Closed-walk bounds for the Γ-matrix Kitaev model on the breathing pyrochlore lattice, K = (2, 1)

Eight-level systems, each with seven anticommuting Hermitian matrices Γ that square to 1, sit on the infinite breathing pyrochlore lattice. Its 3D cell has four sites (A1 to A4), and A2(0,0,1) is A2 shifted by (0,0,1) cells. Each cell's twelve bonds form two symmetry classes:
class 1, K₁ = 2: A1–A2, A1–A3, A1–A4, A2–A3, A2–A4, A3–A4 (making tetrahedra)
class 2, K₂ = 1: A1–A2(0,0,1), A1–A3(0,−1,0), A1–A4(−1,0,0), A2–A3(0,−1,−1), A2–A4(−1,0,−1), A3–A4(−1,1,0) (making tetrahedra)
A site uses a different Γ for each of its bonds in H = Σ K ΓᵢΓⱼ. Bound the ground-state energy per site, e, without assuming a flux sector.

Bounds are rounded outwards (lower ones down, upper ones up), and any percentage after “over” down. Gaps come from the printed bounds.

Kitaev's mapping turns H into free Majorana fermions with conserved bond signs uᵢⱼ = −uⱼᵢ = ±1. For the best signs, e = −⟨|ε|⟩/2, averaged over the eigenvalues ε of Mᵢⱼ = iKuᵢⱼ. Row sums show |ε| ≤ 9. The moments μₙ = ⟨εⁿ⟩ count closed walks, and odd loops cancel against their reverses. Let w₁, w₂, w₃ be the mean product of iu around these loops, from −1 (π flux) to 1:
w₁: A1–A2–A3–A4, three squares a cell
w₂: A1–A2(0,0,1)–A3(0,−1,0)–A4(−1,0,0), three squares a cell
w₃: A1–A3–A2(0,1,1)–A1(0,1,1)–A3(0,0,1)–A2(0,0,1), four hexagons a cell
With ΣK² = 15 at A1,
  μ₂ = 15
  μ₄ = 399 + 96w₁ + 6w₂
  μ₆ = 12285 + 5184w₁ + 486w₂ + 96w₃
  μ₈ = 407877 + 227712w₁ + 29172w₂ + 9600w₃ + 25728v
where −1 ≤ v ≤ 1 averages the 330 further loops a cell that 8 steps can trace.

Cauchy–Schwarz gives e ≥ −√μ₂/2 ≥ −1.9365. An even polynomial that touches t = |ε| from above at 3 and 5 uses more:
  17775 + 3811t² − 83t⁴ + t⁶ − 15360t = (t − 3)²(t − 5)²(79 + 16t + t²) ≥ 0.
Averaging gives 15360⟨|ε|⟩ ≤ 54108 − 2784w₁ − 12w₂ + 96w₃, which is at most 57000, at w₁ = −1, w₂ = −1 and w₃ = 1. So e ≥ −475/256 > −1.8555.

For a trial sector, take u = 1 along each bond as listed, but −1 on A2–A4, A2–A4(−1,0,−1), A1(0,0,1)–A3(0,0,1), A1(0,0,1)–A4(0,0,1), A2(0,0,1)–A3(0,0,1) and A2(0,0,1)–A4(−1,0,0), repeated by (1,0,0), (1,−1,1) and (0,1,1). Then w₁ = −1, w₂ = −1 and w₃ = 1, and this sector has μ₄ = 297 and μ₆ = 6711. Hölder's inequality gives e ≤ −√(μ₂³/μ₄)/2 ≤ −1.6854, and polynomials under |ε| of degree 8 and 32 give −1.8242 and −1.8493. An uncertified band sum is −1.8494.

Any even polynomial above |ε| on [0, 9] bounds e from below once every loop is given its worst flux. A linear program picks one of each degree, and Sturm's theorem checks it. The last two columns describe the uncertified optimum, and like the gap they use the loop relations.
degree | loop types | e ≥ | with loop relations | relative gap to −1.8493 | touches at t | w₁, w₂, w₃
2 | 0 | −1.9365 | −1.9365 | 4.7% | 3.9 | –
4 | 2 | −1.9076 | −1.9076 | 3.2% | 3.7, 9.0 | −1, −1
6 | 3 | −1.8546 | −1.8546 | 0.29% | 2.8, 5.1 | −1, −0.24, 1
8 | 23 | −1.8546 | −1.8533 | 0.22% | 2.7, 5.0, 9.0 | −1, −0.45, 1
10 | 222 | −1.8546 | −1.8500 | 0.038% | 2.4, 4.0, 5.1 | −1, −0.94, 1
The 3191 loop relations at degree 10 are among the linear inequalities that follow when two loops' signs fix that of a third.

The best lower bound is the table's entry for degree 10 with loop relations, from a separate polynomial that isn't printed. So −1.8500 ≤ e ≤ −1.8493. At degree 10 with the loop relations, w₁ ≥ −0.98 would force e ≥ −1.8483, so over 99% of those squares have π flux; and w₂ ≥ 0.17 would force e ≥ −1.8492, so over 41% of those squares have π flux; and w₃ ≤ 0.8 would force e ≥ −1.8492, so over 90% of those hexagons have zero flux.